Stability against breakup of charges (−2, +5, −1, −1, −1) of masses (3, 1.5, 1, 1, 1) in a plane

Five point charges move in a continuous plane, with H = Σ pᵢ²/2mᵢ + Σᵢ<ⱼ qᵢqⱼ/rᵢⱼ and ħ = 1. Particles 1 to 5 have charges −2, +5, −1, −1, −1 and masses 3, 1.5, 1, 1, 1. E is the bottom of the spectrum, at zero total momentum. No exclusion principle is imposed, as if identical particles were bosons or all had different internal states. Labels such as 12 name groups of particles. Is there a bound state, and by how much?

All bounds are rounded outwards (lower ones down, upper ones up). Percentages come from the printed numbers and, except the first trial function's, are rounded down.

By the HVZ theorem the continuum starts at the lowest breakup into two fragments. A trial energy proves binding only against lower bounds on those. A fragment with no attraction counts as 0, and a pair with attraction −g/r and ν = 1/mᵢ + 1/mⱼ has −2g²/ν. Triples are bounded below by a verified local energy (Barta) or by their pairs, and quadruples by a splitting into triples. Upper bounds come from Gaussians or from their own breakups. Rounded outwards:
12: g = 10, ν = 1, energy −200
23, 24, 25: g = 5, ν = 5/3, energy −30
123, 124, 125: [−215.995, −214.796], at least 7.3% below its pair 12
234, 235, 245: [−54.469, −54.344], at least 81% below its pair 23
1234, 1235, 1245: [−227.071, −224.348]
2345: [−73.888, −72.827]

The breakups, up to symmetry, are:
fragments | their charges | energy
1234 + 5 | +1, −1 | [−227.071, −224.348]
123 + 45 | +2, −2 | [−215.995, −214.796]
345 + 12 | −3, +3 | −200
2345 + 1 | +2, −2 | [−73.888, −72.827]
234 + 15 | +3, −3 | [−54.469, −54.344]
134 + 25 | −4, +4 | −30
1345 + 2 | −5, +5 | 0
The lowest is 1234 + 5. If the lowest breakup has oppositely charged fragments, their 1/r tail binds them. Here every breakup is of that type. So the system is bound whatever a trial function gives.

A first trial function is exp(−Σ aᵢⱼrᵢⱼ²), with a₁₂ = 160, a₂₃ = a₂₄ = a₂₅ = 3.1 and the rest zero. Its kinetic energy is Σaν ≈ (160 × 1 + 3 × 3.1 × 5/3) ≈ 175.5. Each ⟨1/r⟩ is √(2π/Ω), where Ω is the pair's resistance in a network of conductances aᵢⱼ: Ω₁₂ = 0.006250, Ω₁₃ = Ω₁₄ = Ω₁₅ = 0.3288, Ω₂₃ = Ω₂₄ = Ω₂₅ = 0.3226, Ω₃₄ = Ω₃₅ = Ω₄₅ = 0.6452. The potential energy is −10 × 31.71 + 6 × 4.371 − 15 × 4.413 + 3 × 3.121 ≈ −347.7. The total, about −172.2, is 24% short of −227.071.

Sums of such Gaussians, symmetrized and with every aᵢⱼ locally optimized as a random search adds terms, under a growing cap on their widths, give in ball arithmetic the upper bounds U. Margins are relative, and rounded down.
Gaussians | U | margin below −227.071 | below −224.348 (no proof) | seconds
1 | −181.2 | −20.3% | −19.3% | 0.03
4 | −224.7 | −1.05% | 0.156% | 0.2
12 | −228.9 | 0.805% | 2.02% | 0.9
35 | −229.503 | 1.07% | 2.29% | 2.7
100 | −229.580 | 1.10% | 2.33% | 9.4
300 | −229.588 | 1.10% | 2.33% | 35

U first passes −227.071 with 12 Gaussians. The system is bound, by at least 2.51. A separate splitting of H into triples gives E ≥ −234.08, so the binding energy is at most 9.74.

In the last trial state (⟨1/r⟩ is rounded so as to raise the energy, and ⟨r⟩ is uncertified):
pairs | qᵢqⱼ | ⟨1/r⟩ | ⟨r⟩ | ⟨r⟩ of the pair alone
12 | −10 | 39.822 | 0.0503 | 0.0500
13, 14, 15 | +2 | 7.2626 | 0.276 | –
23, 24, 25 | −5 | 7.8131 | 0.276 | 0.167
34, 35, 45 | +1 | 4.2240 | 0.407 | –